The mixture A₃B₂C₂ in a two-dimensional trap, with Gaussian forces

Three bosons A of mass 3, two bosons B of mass 3 and two bosons C of mass 1 move in ℝ², each with p²/2m + ½mx² (ħ = ω = 1). A pair at distance r has V = 0.2 exp(−r²/4) for AA, V = 0.4 exp(−r²/4) for AB, V = 0.8 exp(−r²/4) for AC, V = −0.2 exp(−r²/4) for BB, V = −0.4 exp(−r²/4) for BC and V = 0.2 exp(−r²/4) for CC. E is the ground-state energy.

Bounds, including those on the pairs' levels, are rounded outwards (lower ones down, upper ones up). The gap and percentages come from the printed numbers.

The total mass is 9 + 6 + 2 = 17. Post's identity makes H − 1 a sum of pair terms ½wp² + ½kr² + V, with k = mm′/17 and w = (m + m′)²/(17mm′). Bazley's projection certifies their levels.
pair | number | k | w | √(wk) | first order | level ≥
AA | 3 | 9/17 | 4/17 | 0.3529 | 0.3529 + 0.1714 | 0.5234
AB | 6 | 9/17 | 4/17 | 0.3529 | 0.3529 + 0.3429 | 0.6919
AC | 6 | 3/17 | 16/51 | 0.2353 | 0.2353 + 0.6000 | 0.7612
BB | 1 | 9/17 | 4/17 | 0.3529 | 0.3529 − 0.1714 | 0.1806
BC | 4 | 3/17 | 16/51 | 0.2353 | 0.2353 − 0.3000 | −0.0751
CC | 1 | 1/17 | 4/17 | 0.1176 | 0.1176 + 0.1333 | 0.2403
So E ≥ 1 + 3 × 0.5234 + 6 × 0.6919 + 6 × 0.7612 + 0.1806 − 4 × 0.0751 + 0.2403 = 11.4093.

The internal kinetic energy of A₃, B₂ and C₂ can be reshared, since any normalized mix of pᵢ − P/N, pⱼ − P′/N′ and two species' relative momentum is conjugate to r, with P and P′ their total momenta. A share s from N bosons of total mass M gives like pairs w = 4s/M, and n unlike pairs √w = Σ√(s(N − 1)²/Mn) + √((M + M′)²/17MM′n). A gives 0.618 (was 9/17) to AA, 0.348 (was 6/17) to AB and 0.034 (was 2/17) to AC; B gives 0.394 (was 9/17) to AB, 0.409 (was 6/17) to BB and 0.197 (was 2/17) to BC; C gives 0.153 (was 9/17) to AC, 0.794 (was 6/17) to BC and 0.053 (was 2/17) to CC (1.2 s to optimize).
pair | w, rounded down | √(wk) | first order | level ≥
AA | 0.618 × 4/9 ≥ 0.27466 | 0.3813 | 0.3813 + 0.1695 | 0.5498
AB | [√(0.348 × 2/27) + √(0.394 × 1/36) + √(25/612)]² ≥ 0.21835 | 0.3400 | 0.3400 + 0.3447 | 0.6808
AC | [√(0.034 × 2/27) + √(0.153 × 1/12) + √(121/1836)]² ≥ 0.17624 | 0.1764 | 0.1764 + 0.6401 | 0.7327
BB | 0.409 × 2/3 ≥ 0.27266 | 0.3799 | 0.3799 − 0.1696 | 0.2095
BC | [√(0.197 × 1/24) + √(0.794 × 1/8) + √(4/51)]² ≥ 0.47017 | 0.2880 | 0.2880 − 0.2841 | −0.0067
CC | 0.053 × 2 ≥ 0.10600 | 0.07896 | 0.0790 + 0.1497 | 0.2161
Now E ≥ 1 + 3 × 0.5498 + 6 × 0.6808 + 6 × 0.7327 + 0.2095 − 4 × 0.0067 + 0.2161 = 11.5292.

From above take exp(−½Σar²), with a = 0.51 for AA, 0.44 for AB, 0.061 for AC, 0.57 for BB, 0.24 for BC and 0.046 for CC. A pair has ⟨r²⟩ = R and ⟨exp(−r²/4)⟩ = (1 + R/4)^(−1), where R is its resistance in a network of conductances a. Modes within A have stiffness 3 × 0.51 + 2 × 0.44 + 2 × 0.061 = 2.532, within B have stiffness 3 × 0.44 + 2 × 0.57 + 2 × 0.24 = 2.94 and within C have stiffness 3 × 0.061 + 2 × 0.24 + 2 × 0.046 = 0.755. Energies are rounded up.
pair | R | (1/2)a(1/m + 1/m′) | (1/2)kR | ⟨V⟩ | all such pairs
AA | 2/2.532 ≈ 0.7899 | 0.1700 | 0.2091 | 0.1671 | 1.6386
AB | (2/3)/2.532 + (1/2)/2.94 + 1/2.905 ≈ 0.7776 | 0.1467 | 0.2059 | 0.3349 | 4.1250
AC | (2/3)/2.532 + (1/2)/0.755 + 1/1.070 ≈ 1.860 | 0.0407 | 0.1642 | 0.5461 | 4.5060
BB | 2/2.94 ≈ 0.6803 | 0.1900 | 0.1801 | −0.1709 | 0.1992
BC | (1/2)/2.94 + (1/2)/0.755 + 1/1.2814 ≈ 1.6127 | 0.1600 | 0.1423 | −0.2850 | 0.0692
CC | 2/0.755 ≈ 2.649 | 0.0460 | 0.0780 | 0.1204 | 0.2444
With the centre of mass, E ≤ 11.7824.

So 11.5292 ≤ E ≤ 11.7824. The gap 0.2532 is 3.5% of the trial state's Σ|⟨V⟩| = 7.22, and resharing closed 32% of Post's. Gaussians of the unrounded widths overshoot the reshared levels by totals of 0.0008 for AA, 0.0024 for AB, 0.1498 for AC, 0.0001 for BB, 0.0391 for BC and 0.0023 for CC, leaving 0.0587 for the trial state's extra kinetic energy and rounding. Repulsion wins, as E is above the free 7.

Changing only AB gives:
V for AB | A's share to AB | Post | reshared | upper
−0.4 exp(−r²/4) | 0.485 | 7.299 | 7.427 | 7.697
0.2 exp(−r²/4) | 0.387 | 10.398 | 10.514 | 10.771
0.8 exp(−r²/4) | 0.26 | 13.385 | 13.528 | 13.772